Temple and Schur bounds for Fe₃Mn as a triangle with a dangling site

Sites 1, 2, 4 are Fe³⁺ (s = 5/2); site 3 is Mn³⁺ (s = 2). H = Σ J Sᵢ·Sⱼ over 4 bonds (model values, cm⁻¹):
J = 40 on 1–2
J = 20 on 3–4
J = 12 on 1–3
J = 10 on 2–3
Bound E(S), the lowest energy of total spin S, and find the ground state's spin.

Bounds are rounded outwards (lower ones down, upper ones up), and the squared elements w and the terms of Schur's sum are rounded up. Errors and differences come from the printed numbers.

With S(…) summing spins, H is H₀ = 40 S₁·S₂ + 12 S(1,2,4)·S₃ plus V = −2 S₂·S₃ + 8 S₃·S₄. If S(1,2) and S(1,2,4) have spins a and b, H₀ has Kambe's levels ε = 20 a(a+1) − 6 b(b+1) + 6 S(S+1) − 386. Piece by piece,
  −2 S₂·S₃ ≥ −2×(5/2)×2 = −10
  8 S₃·S₄ ≥ −8×2×(5/2 + 1) = −56
So V ≥ −10 − 56 = −66.

By Weyl, a sector's nth level is at least its nth ε − 66; ρ is this bound for n = 2. Its first Kambe state has ⟨H⟩ = η ≥ E, where each bond of V adds J × projection factors × the dot product of the groups it joins. V's squared elements w to other states follow from 6j symbols, and only nonzero ones are listed. Temple gives E ≥ η − Σw/(ρ − η) if η < ρ. The Schur complement gives E ≥ L if L < ρ and Σ w/(ε − 66 − L) ≤ η − L.

S = 1/2, 10 multiplets: (a, b) = (0, 5/2) at ε = −434, (1, 5/2) at −394, (1, 3/2) at −364, (2, 5/2) at −314, …
  η = −434 + 0 + 8×(−7) = −490, and ρ = −460.
  To (1, 5/2) at −394: w = 2²×49/3 < 65.334
  To (1, 3/2) at −364: w = 2²×7/6 < 4.6667
  Temple: E ≥ −490 − 70.0007/30 ≥ −492.34.
  Schur: L = −492.11 works, as 65.334/32.11 + 4.6667/62.11 ≤ 2.0347 + 0.0752 = 2.1099 ≤ 2.11.

S = 3/2, 17 multiplets: (a, b) = (1, 7/2) at ε = −418, (0, 5/2) at −416, (1, 5/2) at −376, (1, 3/2) at −346, …
  η = −418 − 2×(1/7)×(−9) + 8×(5/7)×(−9) = −3268/7, between −466.858 and −466.857, and ρ = −482.
  To (0, 5/2) at −416: w = 2²×10/3 < 13.34
  To (1, 5/2) at −376: w = (−2 − 2×8)²×10/49 < 66.13
  To (2, 7/2) at −338: w = 2²×288/49 < 23.52
  To (2, 5/2) at −296: w = 2²×32/147 < 0.8708
  Temple fails, as η ≥ ρ.
  Schur: L = −482.95 works, as 13.34/0.95 + 66.13/40.95 + 23.52/78.95 + 0.8708/120.95 ≤ 14.043 + 1.615 + 0.298 + 0.008 = 15.964 ≤ 16.092.

Diagonalization certifies −491.36803 ≤ E(1/2) ≤ −491.36802. Errors from that upper end, relative to η − E ≈ −490 + 491.36802 = 1.36802, with Schur and Ritz keeping the lowest Kambe states exactly:
  Weyl: ≥ −500 (631%)
  Temple: ≥ −492.34 (71%)
  1 state: ≥ −492.11 (54%), ≤ −490 (100%)
  2 states: ≥ −491.3739 (0.43%), ≤ −491.345 (1.7%)
  3 states: ≥ −491.3707 (0.20%), ≤ −491.3599 (0.59%)
  5 states: ≥ −491.36803 (<0.01%), ≤ −491.36801 (<0.01%)
Second-order perturbation theory, −490 − 65.334/40 − 4.6667/70 ≈ −491.70, is too low by 24% of η − E.

For other spins Weyl gives E(5/2) ≥ −454 from (1, 7/2), E(7/2) ≥ −412 from (1, 7/2), E(9/2) ≥ −358 from (1, 7/2), and no less for the rest. So S = 1/2 is lowest, by between −482.95 + 491.36802 = 8.41802 and −466.857 + 491.36803 = 24.51103 cm⁻¹.